Exactly solvable pieces for the spin-1/2 Heisenberg model on the square-octagon lattice, J = (1, 1/2)

Spins 1/2 sit on the infinite square-octagon lattice (4.8²). Its 2D cell has four sites (A1 to A4), and A4(0,−1) is A4 shifted by (0,−1) cells. Each cell's six bonds form two symmetry classes:
class 1, J₁ = 1: A1–A2, A1–A3, A2–A4, A3–A4 (making squares)
class 2, J₂ = 1/2: A1–A4(0,−1), A2–A3(1,0) (making dimers)
H = Σ J Sᵢ·Sⱼ counts each bond once, with ħ = 1. Bound the ground-state energy per site, e.

Let cₖ be the mean of ⟨S·S⟩ over class k. The classes have 1 and 1/2 bonds per site, so e = c₁ + (1/4)c₂. An operator inequality on a small piece, averaged over its symmetry copies, constrains c₁ and c₂ in any state. Minimizing e under such constraints gives a lower bound. A piece's sites are numbered as listed, and a sum of spins shares its letter with its quantum number.

Single bonds allow −3/4 ≤ c₁, c₂ ≤ 1/4, so e ≥ −15/16, with the optimum c = (−3/4, −3/4).

Stars.
(a) On the two-arm star {A1, A2, A3}, K = S₂+S₃ and T = S₁+K give S₁·K = (1/2)T(T+1) − (1/2)K(K+1) − 3/8, with minimum −1 at (K, T) = (1, 1/2) (next 0 at (0, 1/2), then 1/2 at (1, 3/2)). Its two bonds of class 1 give 2c₁ ≥ −1, which the last optimum's −3/2 violates.
(b) On the three-arm star {A1, A2, A3, A4(0,−1)}, K = S₂+S₃+S₄ and T = S₁+K give S₁·K = (1/2)T(T+1) − (1/2)K(K+1) − 3/8, with minimum −5/4 at (K, T) = (3/2, 1) (next −3/4 at (1/2, 0), then 1/4 at (1/2, 1)). Its bonds 1–2, 1–3 (class 1) and 1–4 (class 2) give 2c₁ + c₂ ≥ −5/4, which the last optimum's −9/4 violates.
By (a) and (b), e = (1/4)(2c₁) + (1/4)(2c₁ + c₂) ≥ −1/4 − 5/16 = −9/16, now at c = (−1/2, −1/4).

Complete multipartite pieces.
(c) On the square {A1, A4, A2, A3} (opposite corners first), K = S₁+S₂, L = S₃+S₄ and T = K+L give K·L = (1/2)T(T+1) − (1/2)L(L+1) − (1/2)K(K+1), with minimum −2 at (K, L, T) = (1, 1, 0) (next −1 at (1, 1, 1)). Its four bonds of class 1 give 4c₁ ≥ −2, which the last optimum's −2 just meets.
They gain nothing, as c = (−1/2, −1/4) still satisfies the one inequality kept for these pieces.

Trial states give upper bounds.
Put A2 and A3 down and A1 and A4 up, reversing with each step along the first or second axis. Then 4 of 4 and 2 of 2 bonds are antiparallel, so c = (−1/4, −1/4) and e ≤ −5/16 = −0.3125.
Or isolate the square {A1, A4, A2, A3}, repeated in every cell. Rotation-averaged ground states make all other bonds vanish. On {A1, A4, A2, A3}, the levels are those of (c). So e ≤ (−2)/4 = −1/2 = −0.5.

Each row keeps the pieces above it, except in the last column. Gaps run from the exact fractions above to the −1/2 of the product of pieces, relative to its magnitude.
pieces added | inequalities kept for these pieces (the strongest for each left side) | e ≥ | gap | e ≥ from these and single bonds
single bonds | 4 | −0.9375 | 88% | −0.9375
stars | 3 | −0.5625 | 13% | −0.5625
complete multipartite pieces | 1 | −0.5625 | 13% | −0.6875
The last column also rests on:
  for complete multipartite pieces, e = (1/4)c₂ + (1/4)(4c₁) ≥ −3/16 − 1/2 = −11/16
Of the inequalities kept in all rows together, one isn't printed above, as no bound in the table needs it.

So −0.5625 ≤ e ≤ −0.5000. The product of pieces, with c = (−1/2, 0), leaves slack 0 in (a) and 1/4 in (b). Multiplied by 1/4 and 1/4, that is 0% and 100% of the gap of 1/16. With e ≤ −1/2, the inequalities above force −0.500 ≤ c₁ ≤ −0.375; −0.500 ≤ c₂ ≤ 0.000. Separable pairs have c₁ ≥ −1/4, so there are entangled bonds in class 1.

Varying J₂ alone needs no new inequality. The bound is then a broken line:
J₂ | optimal c | e ≥
0 to 1 | (−1/2, −1/4) | −1/2 − (1/8)J₂
1 to 2 | (−1/4, −3/4) | −1/4 − (3/8)J₂